Cluster expansion of a lattice gas on the ABC-stacked triangular lattice: how to share the energy among clusters

The infinite ABC-stacked triangular lattice consists of the integer points (x, y, z) with x − y ≡ z mod 3, with metric R² = x² + xy + y² + 4z². Each site has an occupation n = 0 or 1, and H = Σ V nᵢnⱼ + Σ W nᵢnⱼnₖ + Σ Y nᵢnⱼnₖnₗ − Σ μ nᵢ, counting each pair once, with couplings labelled by symmetry class. W acts on every image of the equilateral triangle (2,−1,0), (0,0,0), (1,1,0) (2 per site). Y acts on every image of the tetrahedron (2,−1,0), (0,0,0), (1,1,0), (1,0,1) (2 per site).

class | R² | example | pairs per site
1 | 3 | (0,0,0) to (1,1,0) | 3
2 | 5 | (0,0,0) to (1,0,1) | 3
3 | 8 | (0,0,0) to (0,2,1) | 3

Bound the ground-state energy per site, E₀, for (V₁, V₂, V₃, W, Y, μ) = (3, 1, 3, −1, −1, 10), (4, 1, 2, 1, 1, 10) and (10, −1, 6, 4, −3, 13).

With spatial averages θ = ⟨n⟩, P = ⟨nᵢnⱼ⟩, T = ⟨nᵢnⱼnₖ⟩ and U = ⟨nᵢnⱼnₖnₗ⟩, the energy per site is E = 3V₁P₁ + 3V₂P₂ + 3V₃P₃ + 2WT + 2YU − μθ. If a cluster's energy ε averages to E over its symmetry images, then E₀ ≥ min ε. Equal shares divide each coefficient by the number of such terms in the cluster. Optimized shares, from a linear program, move weight between terms that are congruent under the lattice's symmetries. Consistent marginals also allow differences of congruent products that are not in H, which average to zero too. Every bound is checked exactly on all states. The clusters need not be nested, and a site's letter also stands for its value.

sites | cluster | terms in θ, P₁, P₂, P₃, T, U | states up to symmetry
8 | a (0,1,−1), b (0,0,0), c (1,1,0), d (−1,2,0), e (1,0,1), f (−1,1,1), g (0,2,1), k (0,1,2) | 8, 6, 12, 3, 2, 2 | 46
10 | a (2,−1,0), b (0,0,0), c (3,0,0), d (1,1,0), e (−1,2,0), f (2,2,0), g (0,3,0), k (1,0,1), l (2,1,1), m (0,2,1) | 10, 15, 9, 6, 7, 4 | 208
13 | a (2,0,−1), b (0,1,−1), c (1,2,−1), d (2,−1,0), e (0,0,0), f (3,0,0), g (1,1,0), k (−1,2,0), l (2,2,0), m (0,3,0), o (1,0,1), p (2,1,1), r (0,2,1) | 13, 18, 18, 12, 8, 8 | 828

For (3, 1, 3, −1, −1, 10), take particles only where x + z ≡ 0 mod 2 (2-site cell, space group C2/m). Its moments (θ, P₁, P₂, P₃, T, U) are (1/2, 1/6, 1/3, 0, 0, 0), so E₀ ≤ −5/2. The table gives a lowest state of each cluster under equal shares, and its lower bounds. Gaps, in brackets, are relative to the ordering energy (a uniformly random configuration’s energy minus this one’s), −1/8 + 5/2 = 19/8.

sites | lowest state | equal | optimized | marginals
8 | 10010011 | −17/4 (74%) | −14/5 (13%) | −5/2
10 | 0110110010 | −47/15 (27%) | −21/8 (5.3%) | −5/2
13 | 0011100011100 | −115/39 (19%) | −21/8 (5.3%) | −5/2

So E₀ = −5/2. On 8 sites equal shares pick 10010011, which, averaged over the cluster's symmetries, gives ⟨b⟩ = 1/3 but ⟨a⟩ = 1, although these are congruent. On 8 sites optimized shares still allow 00001111 (1/10), 00010010 (3/10) and 00010011 (3/5), which give ⟨bce⟩ = 0 but ⟨abc⟩ = 1/20.

For (4, 1, 2, 1, 1, 10), take particles only where y ≡ 0 mod 3 (3-site cell, space group C2/m). Its moments are (1/3, 0, 1/9, 1/9, 0, 0), so E₀ ≤ −7/3. Gaps, in brackets, are relative to the ordering energy, 5/8 + 7/3 = 71/24. An entry “same” repeats the bound to its left.

sites | lowest state | equal | optimized | marginals
8 | 10010011 | −17/4 (65%) | −31/12 (8.5%) | −7/3
10 | 0110001000 | −3 (23%) | −27/11 (4.1%) | same
13 | 0010100001100 | −107/39 (14%) | −27/11 (4.1%) | same

So E₀ = −7/3.

For (10, −1, 6, 4, −3, 13), take particles only at (0,0,0), with periods (1,0,1), (3,−2,−1), (1,2,−1) (4-site cell, space group C2/m). Its moments are (1/4, 0, 1/12, 0, 0, 0), so E₀ ≤ −7/2. Gaps, in brackets, are relative to the ordering energy, 43/8 + 7/2 = 71/8.

sites | lowest state | equal | optimized | marginals
8 | 10010011 | −29/4 (42%) | −47/12 (4.7%) | −7/2
10 | 0000110010 | −127/30 (8.3%) | −42/11 (3.6%) | same
13 | 0010100001100 | −13/3 (9.4%) | −42/11 (3.6%) | same

So E₀ = −7/2.

The linear programs for the two largest clusters took 0.09 s on 10 sites and 0.3 s on 13 sites.